Relaxation rate of a kinetically constrained spin chain

In equilibrium the sites of an infinite chain independently hold 0 or 1, with probabilities 1/3 and 2/3. Site i is redrawn at rate 1 in the surroundings 0·1 and at rate 3 in the surroundings 1·1 (the dot is site i), and is frozen otherwise. Bound the generator's gap Δ.

All bounds are rounded outwards (lower ones down, upper ones up). The percentage width comes from the printed bounds, as does the percentage after “at least”, which is rounded down.

Minus the generator is H = Σhᵢ, where hᵢ = g(1 − average over site i), and the rate g depends on the context, which is written with a dot for that site. A site with 1 on its right is always mobile, so that string can spread to free any site, and only constants are invariant.

On 2 free sites (in parentheses) between fixed ones, the nonzero blocks of H are
0(00,01,10,11)1: [[2,−2,0,0], [−1,3,0,−2], [0,0,6,−6], [0,−1,−3,4]]/3, characteristic polynomial x(9x³ − 45x² + 58x − 18), eigenvalues 0, 0.458, 1.38, 3.16
0(01,11)0: [[2,−2], [−1,1]]/3, eigenvalues 0, 1
1(00,01,10,11)1: [[2,−2,0,0], [−1,7,0,−6], [0,0,6,−6], [0,−3,−3,6]]/3, characteristic polynomial x(3x³ − 21x² + 40x − 18), eigenvalues 0, 0.653, 2.23, 4.11
1(01,11)0: [[2,−2], [−1,1]], eigenvalues 0, 3

On 3 free sites, the slowest blocks of H are
0(000,001,010,011,100,101,110,111)1: [[2,−2,0,0,0,0,0,0], [−1,3,0,−2,0,0,0,0], [0,0,8,−6,0,0,−2,0], [0,−1,−3,6,0,0,0,−2], [0,0,0,0,2,−2,0,0], [0,0,0,0,−1,7,0,−6], [0,0,−1,0,0,0,7,−6], [0,0,0,−1,0,−3,−3,7]]/3, characteristic polynomial x(x − 1)(27x⁶ − 351x⁵ + 1707x⁴ − 3867x³ + 4150x² − 1906x + 288), eigenvalues 0, 0.294, 0.611, 1, 1.50, …
0(001,011,101,111)0: [[2,−2,0,0], [−1,3,0,−2], [0,0,6,−6], [0,−1,−3,4]]/3, characteristic polynomial x(9x³ − 45x² + 58x − 18), eigenvalues 0, 0.458, 1.38, 3.16
1(000,001,010,011,100,101,110,111)1: [[2,−2,0,0,0,0,0,0], [−1,3,0,−2,0,0,0,0], [0,0,12,−6,0,0,−6,0], [0,−1,−3,10,0,0,0,−6], [0,0,0,0,2,−2,0,0], [0,0,0,0,−1,7,0,−6], [0,0,−3,0,0,0,9,−6], [0,0,0,−3,0,−3,−3,9]]/3, characteristic polynomial x(27x⁷ − 486x⁶ + 3378x⁵ − 11622x⁴ + 21013x³ − 19536x² + 8442x − 1296), eigenvalues 0, 0.339, 0.625, 1.30, 2.09, …

A short certificate, checked exactly, is M = 0.72{h₁,h₂} + 0.28{h₂,h₃} + {h₁,h₃} + ΣᵢΣ_P aᵢ(P) g(P) Pᵢ ≥ 0, where h = Σg(P) P, with one projector P for each context:
context | g | a₁, a₂, a₃ | g − Σa
0·1 | 1 | 0.34, 0.48, 0.14 | 0.04
1·1 | 3 | 1.05, 1.8, 0.11 | 0.04
The anticommutators have total weight 1 at each distance up to 2, as in H², and farther terms commute and have products ≥ 0. So the translates of M add up to at most H² − 0.04H, and Δ ≥ 0.04.

Upper bounds. A test function Σₓe^(ikx)uₓ gives Δ ≤ f/S, its Dirichlet form over its variance, per site. Below, [w] is 1 where the string w occurs and 0 elsewhere. For u = [000000] at k = 0, f sums probability × rate × |change|² over one direction of each move that contributes: 00000(1→0)1 4/2187 × 1/3 × 1. S is the Fourier sum of the covariances at all distances, and both come from unrounded values. The best few distinct bounds from each length of string, with k the best multiple of π/2 or π/3 for each u:
u | mean | covariance at distance 0, 1, … | k | S | f | Δ ≤
[0] | 1/3 | 2/9 | 0 | 2/9 | 28/81 | 14/9
[00] | 1/9 | 8/81, 2/81 | 0 | 4/27 | 4/81 | 1/3
[11] | 4/9 | 20/81, 8/81 | π | 4/81 | 4/81 | 1
[000] | 1/27 | 26/729, 8/729, 2/729 | 0 | 46/729 | 4/243 | 6/23
[100] | 2/27 | 50/729, −4/729, −4/729 | π/2 | 58/729 | 8/243 | 12/29
[0000] | 1/81 | 80/6561, 26/6561, 8/6561, 2/6561 | 0 | 152/6561 | 4/729 | 9/38
[00000] | 1/243 | 242/59049, 80/59049, 26/59049, 8/59049, … | 0 | 158/19683 | 4/2187 | 18/79
[000000] | 1/729 | 0.00137, 0.000455, 80/531441, 26/531441, … | 0 | 1444/531441 | 4/6561 | 81/361
Optimizing u on 2, 3, 7, 9 sites (2, 4, 64, 256 parameters, 0.4 s) gives Δ ≤ 1/3, 0.242, 0.150, 0.138 at k = 0.

Lower bounds. Let εₘ be the least nonzero level of m consecutive terms with the worst fixed boundary. Terms more than 1 apart commute, so their products are ≥ 0, and ‖h‖ ≤ 3. Squaring the block and adding its translates, as Knabe did, then gives Δ ≥ (mεₘ − 3)/(m − 1), which no length below makes positive. More flexibly, a semidefinite program makes Σᵢⱼhᵢhⱼ/(m − |i − j|) − γΣhᵢ/m + Y⊗1 − 1⊗Y ≥ 0 on the block, where Y acts on the excited states of m − 1 terms, within each class of strings that they connect. Over all translates Y cancels and only distant products are missing, so H² ≥ γH and Δ ≥ γ.
m | largest matrix | εₘ ≥ | that boundary | unknowns in Y | γ | seconds
2 | 4 | 0.4584 | 0…1 | 2 | fails (≈ −0.21) | 0.01
3 | 8 | 0.2942 | 0…1 | 14 | 0.0670 | 0.03
4 | 16 | 0.2252 | 0…1 | 70 | 0.101 | 0.04
5 | 32 | 0.1902 | 0…1 | 310 | 0.108 | 0.1
6 | 64 | 0.1697 | 0…1 | 1302 | 0.110 | 0.9
7 | 128 | 0.1565 | 0…1 | 5334 | 0.111 | 30
8 | 256 | 0.1475 | 0…1 | – | not run | 0.1
9 | 512 | 0.1410 | 0…1 | – | not run | 0.7

What mattered at m = 6. Each version of that inequality is limited by a worst block state (uncertified), whose products at distance 0, 1, … add up to about the best γ, in units of its energy. With Y = 0 it has 6, 15, 26, 26, 20, 7% of its energy on successive terms, whereas Y forces equal shares.
version | % of its energy in the leading contexts | products by distance | γ
Y = 0 | 0·1: 96, 1·1: 4 | 1.0852, −1.1408, 0.0521, 0.0069, 0.0008, 0.0001 | 0.00431
no products beyond distance 1 | 0·1: 93, 1·1: 7 | 1.1473, −1.1349 | 0.0124
full | 0·1: 97, 1·1: 3 | 1.053, −0.990, 0.038, 0.008, 0.002, 0.0004 | 0.110

So 0.111 ≤ Δ ≤ 0.138, a width of 20% of the upper bound. The level ε₉ exceeds Δ by at least 2.1%.